Es⁵⁹⁺ with a weaker or stronger exclusion principle

Es⁵⁹⁺ (zirconium-like einsteinium) has 40 electrons and a fixed nucleus, with H = Σᵢ(−½∇ᵢ² − 99/rᵢ) + W (continuum, nonrelativistic, atomic units), where W sums 1/rᵢⱼ over 780 pairs. Suppose that the electrons were fermions with g spin states: g = 2 is the real case, and g = 40 has the same lowest energy as bosons. Bound the lowest energy E(g) for g = 1, 2, 3, 4, 12 and 40.

Bounds on energies and on their ratios are rounded outwards (lower ones down, upper ones up). Gaps and percentages come from the printed numbers.

Without W, shell n holds gn² particles at −4900.5/n²:

g | shell populations | Σ 1/(2n²) | E(g) ≥
1 | 1, 4, 9, 16, 10 | 11/5 | −21563
2 | 2, 8, 18, 12 | 27/8 | −33079
3 | 3, 12, 25 | 79/18 | −43016
4 | 4, 16, 20 | 46/9 | −50094
12 | 12, 28 | 19/2 | −93110
40 | 40 | 20 | −196020

Smearing the 40 electrons to Gaussians of width s lowers their repulsion, and their difference from a screening charge (charges q shaped like exp(−r²/a²)) has a positive Coulomb energy. Dropping that square gives Onsager's inequality W ≥ Σᵢu(rᵢ) − D, with u(r) = maxₛ[Σq erf(r/√(a² + s²))/r − 1/(√(2π)s)] and D = ΣΣqq′/√(π(a² + a′²)). That leaves independent electrons, whose lowest levels we add up. This holds for every g, with g(2l + 1) places in each level of −½∇² − 99/r + u.

For g = 1, (q, a) = (1.6, 0.023), (6.1, 0.065), (16.5, 0.17), (15.7, 0.37) gives D ≤ 3216.83 and, per electron, the lower bounds 1s −4610.23, 2s −983.35, 2p³ −972.86, 3s −361.53, 3p³ −355.22, 3d⁵ −342.77, 4s −172.90, 4p³ −169.33, 4d⁵ −162.39, 4f⁷ −152.76, 5s −99.33, 5p³ −97.35, 5d⁵ −93.58, 5f −88.51, so E(1) ≥ −15163.15 − 3216.83 ≥ −18380. Hartree–Fock for 1s 2s 2p³ 3s 3p³ 3d⁵ 4s 4p³ 4d⁵ 4f⁷ 5s 5p³ 5d⁵ 5f gives E(1) ≤ −18223.

For g = 2, (q, a) = (1.6, 0.014), (5.5, 0.04), (16.5, 0.1), (16.5, 0.25) gives D ≤ 5039.65 (the unrounded sum of self-energies near 72.9, 302, 1086, 434 and cross terms near 234, 295, 119, 951, 404, 1141) and, per electron, the lower bounds 1s² −4455.28, 2s² −892.18, 2p⁶ −871.31, 3s² −318.89, 3p⁶ −308.65, 3d¹⁰ −289.37, 4s² −155.29, 4p⁶ −150.48, 4d⁴ −141.78, so E(2) ≥ −23086.74 − 5039.65 ≥ −28127. Hartree–Fock for [Kr] 4d⁴ gives E(2) ≤ −27796.

For g = 3, (q, a) = (2.3, 0.013), (7.9, 0.039), (14.4, 0.098), (15.3, 0.15) gives D ≤ 6892.46 and, per electron, the lower bounds 1s³ −4329.07, 2s³ −824.24, 2p⁹ −795.11, 3s³ −289.53, 3p⁹ −276.67, 3d¹³ −253.18, so E(3) ≥ −29265.88 − 6892.46 ≥ −36159. Hartree–Fock for 1s³ 2s³ 2p⁹ 3s³ 3p⁹ 3d¹³ gives E(3) ≤ −35658.

For g = 4, (q, a) = (3, 0.012), (12.2, 0.041), (14.9, 0.11), (9.9, 0.17) gives D ≤ 7750.48 and, per electron, the lower bounds 1s⁴ −4245.36, 2s⁴ −798.08, 2p¹² −762.17, 3s⁴ −284.57, 3p¹² −270.77, 3d⁴ −247.60, so E(4) ≥ −34697.72 − 7750.48 ≥ −42449. Hartree–Fock for 1s⁴ 2s⁴ 2p¹² 3s⁴ 3p¹² 3d⁴ gives E(4) ≤ −41832.

For g = 12, (q, a) = (3.1, 0.0074), (7.4, 0.015), (17.2, 0.048), (12.2, 0.079) gives D ≤ 15193.38 and, per electron, the lower bounds 1s¹² −3787.04, 2s¹² −657.71, 2p¹⁶ −598.17, so E(12) ≥ −62907.72 − 15193.38 ≥ −78102. Hartree–Fock for 1s¹² 2s¹² 2p¹⁶ gives E(12) ≤ −76671.

For g = 40, (q, a) = (5, 0.0062), (21.4, 0.013), (13.5, 0.025) gives D ≤ 41479.57 (the unrounded sum of self-energies near 1609, 14054, 2908 and cross terms near 8383, 2957, 11569) and, per electron, the lower bounds 1s⁴⁰ −2842.37, so E(40) ≥ −113694.80 − 41479.57 ≥ −155175. Hartree–Fock for 1s⁴⁰ gives E(40) ≤ −151149. By hand, 40 copies of exp(−ζr) with ζ = 99 − 5 × 39/16 = 86.8125 give −40ζ²/2 ≤ −150728.

Each gap, split by evaluating the steps in the determinant, against its exchange and self-interaction energy X (uncertified):

g | gap | gap/upper bound's size | smearing loss | dropped square | the rest | X | gap/X
1 | 157 | 0.86% | 59 | 97 | 1 | 280 | 0.56
2 | 331 | 1.2% | 146 | 183 | 2 | 352 | 0.94
3 | 501 | 1.4% | 227 | 270 | 4 | 418 | 1.2
4 | 617 | 1.5% | 280 | 333 | 4 | 442 | 1.4
12 | 1431 | 1.9% | 626 | 796 | 9 | 638 | 2.2
40 | 4026 | 2.7% | 1631 | 2368 | 27 | 1063 | 3.8

Thomas–Fermi theory would make E proportional to g^(2/3), which ratios of the bounds can test.

g | (g/2)^(2/3) | E(g)/E(2), certified | that scaling is
1 | 0.630 | 0.647 to 0.662 | too small
3 | 1.310 | 1.267 to 1.301 | too large
4 | 1.587 | 1.487 to 1.528 | too large
12 | 3.302 | 2.725 to 2.810 | too large
40 | 7.368 | 5.373 to 5.583 | too large

So the exclusion principle costs Es⁵⁹⁺ between 123022 and 127379 hartree.